2 + 8 unequal charges on the sphere S² with the Coulomb repulsion 1/r

10 classical particles lie on the unit sphere in ℝ³: 2 of kind A with charge q = 1 and 8 of kind B with charge q = 2. A pair at chord distance r has the energy qq′ times 1/r. Enclose the lowest total energy E₀.

Bounds are rounded outwards (lower ones down, upper ones up). Unless stated otherwise, gaps come from the printed bounds.

With t = x·y = 1 − r²/2, two unit charges have f(t) = 1/(2 − 2t)^(1/2). The zonal polynomials of S² are P₁ = t, P₂ = (3t² − 1)/2, P₃ = (5t³ − 3t)/2, P₄ = (35t⁴ − 30t² + 3)/8, … By the addition theorem, Σ_ij z_i z_j P_k(t_ij) ≥ 0 for any weights z.

First take z = q. Then any h = Σ c_k P_k ≤ f with c₁, c₂, … ≥ 0 gives E₀ ≥ [324c₀ − 34h(1)]/2, as Σq = 18 and Σq² = 34. That is the Delsarte–Yudin problem for M = 162/17 ≈ 9.529 equal particles. If their low multipoles vanished, a particle's partners would have Σ t^j = M⟨t^j⟩ − 1, with the uniform average ⟨t^j⟩, that is −1, 2.1765, −1, 0.9059, −1, … The best h of degree m touches f at the nodes t of their Gauss or Radau rule, with weights w, and proves 17 Σ w f. The table uses the unrounded t and w.
m | t (w) | f(t) | lower bound
1 | −0.117 (8.53) | 0.6690 | 97.00
2 | −1 (2.02), 5/32 (6.51) | 0.5000, 0.7698 | 102.36
3 | −0.676 (3.72), 0.315 (4.81) | 0.5461, 0.8541 | 104.385
4 | −1 (0.37), −0.609 (3.54), 0.329 (4.62) | 0.5000, 0.5575, 0.8630 | 104.497

A single h touches f at the same t for all pairs, whatever their charges. Instead give pairs of the kinds a and b their own h_ab = c_ab + Σ G_k[a, b] P_k ≤ f. If the matrices G_k are positive semidefinite, each multipole term T_k = ½ Σ_ij q_i q_j G_k[a_i, a_j] P_k(t_ij) is nonnegative, and E is a constant plus Σ_pairs qq′(f − h_ab) + Σ T_k. A certificate of degree 4, checked in interval arithmetic, is
h_AA = 0.849 + 0.595 P₁ + 0.374 P₂ + 0.204 P₃ + 0.075 P₄
h_AB = 0.8357 + 0.537 P₁ + 0.297 P₂ + 0.131 P₃ + 0.035 P₄
h_BB = 0.8169 + 0.485 P₁ + 0.236 P₂ + 0.085 P₃ + 0.017 P₄
The G_k pass an exact positivity test, with determinants 0.00021, 5.5×10⁻⁵, 0.00018, 5.0×10⁻⁵. The constant is qq′c_ab for each pair, less ½q² Σ_k G_k[a, a] for each particle:
E₀ ≥ 1 × 0.849 + 32 × 0.8357 + 112 × 0.8169 − 1 × 1.248 − 16 × 0.823 = 104.6682.

Semidefinite programs give the best certificates. The middle columns are the dual optimum's nearest shell with at least 0.05 partners, as t (partners), and are uncertified.
degree | A around A | A around B | B around B | lower bound | seconds
1 | −0.007 (1) | −0.068 (2) | −0.132 (7) | 97.02 | 0.08
2 | 0.32 (1) | 0.231 (1.48) | 0.132 (5.39) | 102.42 | 0.1
4 | 0.632 (0.27) | 0.471 (0.96) | 0.28 (4) | 104.6842 | 0.2
5 | 0.632 (0.27) | 0.471 (0.96) | 0.28 (4) | 104.6842 | 0.2
9 | −1 (0.97) | 0.477 (1) | 0.28 (3.95) | 104.69288 | 0.4
16 | −1 (0.97) | 0.477 (1) | 0.28 (3.95) | 104.69288 | 0.7

The best of 800 numerical descents (point group D4d) has its nearest pairs in these ranges (up to four in a row).
pairs | t (partners) | energy of all such pairs
A around A | −1 (1) | 0.500000
A around B | 0.48 (1), −0.48 (1) | 25.005392
B around B | 0.31 (2), 0.23 (2), −0.54 (1), −0.77 (2) | 79.196913
So 104.69288 ≤ E₀ ≤ 104.70231. Relative to the correlation energy (the 40.30 saved over random positions), the gap is 0.51% with a single h of degree 4, and with matrices 19% at degree 1, 5.7% at 2, 0.045% at 4, 0.045% at 5, 0.023% at 9 and 0.023% at 16.

From unrounded values, the last gap comes from f − h on BB pairs (89%), T₂ (9%) and other terms, each no larger (2% in all). In the degree-16 certificate, the top eigenvectors of G₁, G₂, …, times the charges, weight a B 1.81, 1.59, 1.31, 0.98 times as much as an A, against the charge ratio 2.